Classical spins with compass, Dzyaloshinskii–Moriya and single-ion terms on the square-octagon lattice, with J₁, K₁, D₁, J₂ and A

The infinite square-octagon lattice consists of the integer points (x, y) with exactly one coordinate divisible by 3, with metric R² = x² + y². Each site has a classical unit vector S in three dimensions, and each pair of class 1 has the energy J₁ S·S′ + K₁(n·S)(n·S′) + D₁ n·(S×S′) and each pair of class 2 has the energy J₂ S·S′. For the separation (x, y) from S to S′, n is the shortest integer vector along (x, y, 0). Each site adds A S_z².

class | R² | example | pairs per site
1 | 1 | (1,0) to (2,0) | 1/2
2 | 2 | (1,0) to (0,1) | 1

Bound the ground-state energy per site, E₀, for (J₁, K₁, D₁, J₂, A) = (−3, −6, −6, 1, 1), (−2, 4, −4, 3, 1), (−6, 6, −6, 3, 1) and (−6, −6, −3, −1, −2).

Decimal bounds are rounded outwards (lower ones down, upper ones up). Gaps come from the printed bounds.

The Luttinger–Tisza method relaxes |S| = 1 on every site to ⟨|S|²⟩ = 1 on average. The energy is then a quadratic form in Fourier modes, so E₀ ≥ min λ(k), where λ is the lowest eigenvalue of Λ = ½ Σ M e^(ik·r), summed over the separations r from one sublattice to another, with M the matrix of a bond S·MS′ (and twice the single-ion matrix at r = 0). Here k·r = ux + vy, and the sublattices are those of (0,1), (1,0), (0,2) and (2,0). The nonzero upper entries are
Λ(1x,2x) = Λ(1y,2y) = Λ(1z,2z) = (1/2)J₂ e^(i(u−v))
Λ(1x,3x) = Λ(1z,3z) = (1/2)J₁ e^(iv)
Λ(1x,3z) = −(1/2)D₁ e^(iv)
Λ(1x,4x) = Λ(1y,4y) = Λ(1z,4z) = Λ(2x,3x) = Λ(2y,3y) = Λ(2z,3z) = (1/2)J₂ e^(i(−u−v))
Λ(1y,3y) = (1/2)J₁ e^(iv) + (1/2)K₁ e^(iv)
Λ(1z,1z) = Λ(2z,2z) = Λ(3z,3z) = Λ(4z,4z) = A
Λ(1z,3x) = (1/2)D₁ e^(iv)
Λ(2x,4x) = (1/2)J₁ e^(iu) + (1/2)K₁ e^(iu)
Λ(2y,4y) = Λ(2z,4z) = (1/2)J₁ e^(iu)
Λ(2y,4z) = (1/2)D₁ e^(iu)
Λ(2z,4y) = −(1/2)D₁ e^(iu)
Λ(3x,4x) = Λ(3y,4y) = Λ(3z,4z) = (1/2)J₂ e^(i(−u+v))

Symmetric points of the zone, with some exact eigenvalues, are:
k₁ = (0°, 0°): (−J₁ − K₁)/2 (×2), and ten more
k₂ = (60°, 0°): (−J₁ − K₁)/2, (J₁ + K₁)/2, and ten more
k₃ = (60°, 60°): (J₁ + K₁)/2 (×2), and ten more

For (−3, −6, −6, 1, 1), the largest singular value of M is 9 in class 1 and 1 in class 2, and the single-ion term is at least 0, so term by term E₀ ≥ −(1/2)·9 − 1 = −11/2.
In floating point, λ = −4.9468, −4.7426, −9/2 at the symmetric points. The least found is −4.9468, at k₁. A grid of N steps along each reciprocal period misses at most B(2π/N)²/8, where B sums bounds on Λ's second derivatives in those phases. With B = 11/9, the grids N = 8, 64, 8192 (refined only where needed, in interval arithmetic) each have the least λ = −4.94679, and so prove E₀ ≥ −5.042, −4.9483, −4.9468, in 0.3 s.
Noncoplanar spins with periods (3,0), (0,3), pointing along [1802,805,−324] at (1,0); [−805,−1802,−324] at (0,1); [1802,805,324] at (2,0); [−805,−1802,324] at (0,2), have energies per site, coupling by coupling, of (−1.42127, −2.43528, −0.39121, −0.72527, 0.02624) and E ≤ −4.9467. So −4.9468 ≤ E₀ ≤ −4.9467. Relative to the size of the upper bound, the gaps were 11% (terms) and 0.0020% (Luttinger–Tisza, all from the grid and rounding).

For (−2, 4, −4, 3, 1), the largest singular value of M is √20 in class 1 and 3 in class 2, and the single-ion term is at least 0, so term by term E₀ ≥ −(1/2)·√20 − 3 ≥ −5.24.
Here λ = −3.8284, −4.3324, −3.5897 at the symmetric points. The least found is −4.3351, at k = (60°, 9.3°). With B = 4/3, the grids N = 8, 64, 8192 have the least λ = −4.3324, −4.3351, −4.3351, and so prove E₀ ≥ −4.44, −4.3368, −4.3352, in 0.4 s.
Noncoplanar spins, optimized in the 16-site cell with periods (6,0), (0,6) (directions not listed), have energies (−0.0468, −0.8488, −0.6612, −2.8278, 0.0522) and E ≤ −4.3324. So −4.3352 ≤ E₀ ≤ −4.3324. The gaps were 21% (terms) and 0.065% (Luttinger–Tisza).

For (−6, 6, −6, 3, 1), the largest singular value of M is √72 in class 1 and 3 in class 2, and the single-ion term is at least 0, so term by term E₀ ≥ −(1/2)·√72 − 3 ≥ −7.25.
Here λ = −6, −5.5601, −4.6056 at the symmetric points. The least found is −6.0396, at k = (11.6°, 11.6°). With B = 2, the grids N = 8, 64, 8192 have the least λ = −6.0312, −6.0395, −6.0396, and so prove E₀ ≥ −6.19, −6.0420, −6.0397, in 0.3 s. The eigenvector there is elliptical, with axis ratio 0.63 on the first sublattice.
Noncoplanar spins, optimized in the 36-site cell with periods (3,3), (−12,15) (directions not listed), have energies (−2.1679, 0.1937, −1.9031, −2.7233, 0.5771) and E ≤ −6.0235. So −6.0397 ≤ E₀ ≤ −6.0235. The gaps were 20% (terms) and 0.27% (Luttinger–Tisza).

For (−6, −6, −3, −1, −2), the largest singular value of M is 12 in class 1 and 1 in class 2, and the single-ion term is at least −2, so term by term E₀ ≥ −(1/2)·12 − 1 − 2 = −9.
Here λ = −6.3307, −6.1396, −6 at the symmetric points. The least found is −6.3315, at k = (6.4°, 0°). With B = 14/9, the grids N = 8, 64, 8192 have the least λ = −6.3307, −6.3315, −6.33149, and so prove E₀ ≥ −6.46, −6.3334, −6.3315, in 0.6 s.
Noncoplanar spins with periods (3,0), (0,3), pointing along [1895,−627,128] at (1,0); [627,−1895,128] at (0,1); [1895,−627,−128] at (2,0); [627,−1895,−128] at (0,2), have energies (−2.9754, −2.6929, −0.0602, −0.5940, −0.0082) and E ≤ −6.3307. So −6.3315 ≤ E₀ ≤ −6.3307. The gaps were 42% (terms) and 0.013% (Luttinger–Tisza).